Certified correlations of the spin-(½, 1) Heisenberg comb on a J₁–J₂ backbone

Each cell n ∈ ℤ has spins aₙ and bₙ of lengths ½ and 1 (ħ = 1), and

H = Σₙ [aₙ·aₙ₊₁ + aₙ·bₙ + 0.5 aₙ·aₙ₊₂].

Bound the mean of O = bₙ·aₙ₊₁, averaged over n, in every ground state, and then other correlations.

Bounds are rounded outwards (lower ones down, upper ones up). Widths come from the printed bounds.

The spectrum of O runs from −1 to 0.5. A matrix-product state of bond dimension χ = 48 has energy at most U = −1.1114 per cell. A ground state of H is a trial state for H + tΣₙO, so if that operator's energy is at least L(t), then t⟨O⟩ ≥ L(t) − U.

For t = 0.25, that operator is the sum of the translates of

K = 0.81 a₁·a₂ + 0.19 a₂·a₃ + 0.91 a₁·b₁ + 0.09 a₂·b₂ + 0.5 a₁·a₃ + 0.23 b₁·a₂ + 0.02 b₂·a₃.

The sectors of K begin at −1.136 for total spin ½, −1.137 for 3/2, −0.984 for 5/2 and 1 for 7/2. So ⟨O⟩ ≥ (−1.137 + 1.1114)/0.25 ≥ −0.103.

For t = −1, take

K = 0.75 a₁·a₂ + 0.25 a₂·a₃ + 0.05 a₁·b₁ + 0.95 a₂·b₂ + 0.5 a₁·a₃ − 0.05 b₁·a₂ − 0.95 b₂·a₃.

The sectors of K begin at −1.554 for total spin ½, −1.550 for 3/2, −1.439 for 5/2 and 0.375 for 7/2. So ⟨O⟩ ≤ (−1.554 + 1.1114)/(−1) ≤ 0.443.

Averaged over translations, any state's density matrix on the consecutive sites a₁, b₁, a₂, b₂, a₃, b₃, a₄, b₄, a₅ (written a₁…a₅) has equal marginals on its first and last seven spins. Minimizing the energy over all such matrices, at round values of t picked with hindsight from the optimization below, gives:

t | L(t) | ⟨O⟩
−0.2 | −1.1771 | ≤ 0.329
−0.1 | −1.1437 | ≤ 0.323
−0.05 | −1.1284 | ≤ 0.340
0.05 | −1.1054 | ≥ 0.120
0.1 | −1.0978 | ≥ 0.136
0.2 | −1.0906 | ≥ 0.104

With t optimized for each side, and shown rounded, the interval closes as follows. Each row rests on separate certificates, which are not printed. Widths are fractions of the operator's spectral range.

best cluster tried of each length, by L(0) | L(0) | best t (lower, upper) | ⟨O⟩ | width | time
a₁…a₃ | −1.170 | 0.298, −0.72 | −0.090 to 0.439 | 35% | 0.05 s
a₁…b₃ | −1.163 | 0.406, −0.77 | −0.064 to 0.400 | 31% | 0.08 s
a₁…a₄ | −1.130 | 0.167, −0.2908 | 0.037 to 0.355 | 21% | 0.1 s
b₁…a₅ | −1.1176 | 0.069, −0.144 | 0.071 to 0.334 | 18% | 0.5 s
a₁…a₅ | −1.1155 | 0.090, −0.104 | 0.137 to 0.323 | 12% | 5 s

Without any U, a₁…a₅ allows −1 to 0.5; with U = −0.687 (χ = 1), −0.608 to 0.5; with U = −1.07 (χ = 2), −0.062 to 0.426; with U = −1.096 (χ = 4), 0.027 to 0.385; with U = −1.1083 (χ = 8), 0.107 to 0.344.

The same method bounds other means. The last two columns, from the density matrix that gives L(0) and from the trial state, are uncertified.

operator | spectral range | proved on a₁…a₅ | width | at L(0) | trial state
aₙ·aₙ₊₁ | 1 | −0.188 to −0.098 | 9.0% | −0.141 | −0.158
aₙ·bₙ | 1.5 | −0.964 to −0.907 | 3.8% | −0.938 | −0.941
aₙ·aₙ₊₂ | 1 | −0.138 to 0.013 | 15% | −0.071 | −0.025
bₙ·aₙ₊₁ | 1.5 | 0.137 to 0.323 | 12% | 0.229 | 0.270
bₙ·bₙ₊₁ | 3 | −0.992 to −0.363 | 21% | −0.642 | −0.806
bₙ·aₙ₊₂ | 1.5 | −0.091 to 0.288 | 25% | 0.137 | 0.023
bₙ·bₙ₊₂ | 3 | −0.915 to 0.366 | 43% | −0.407 | −0.031
bₙ·aₙ₊₃ | 1.5 | −0.339 to 0.106 | 30% | −0.239 | −0.062
aₙ·aₙ₊₃ | 1 | −0.013 to 0.138 | 15% | 0.094 | 0.030

These averages over n have consequences. The spins aₙ and bₙ are entangled for at least some n, as −0.907 < −0.5, the limit for separable states. The signs of ⟨aₙ·aₙ₊₂⟩, ⟨bₙ·aₙ₊₂⟩, ⟨bₙ·bₙ₊₂⟩, ⟨bₙ·aₙ₊₃⟩ and ⟨aₙ·aₙ₊₃⟩ stay open.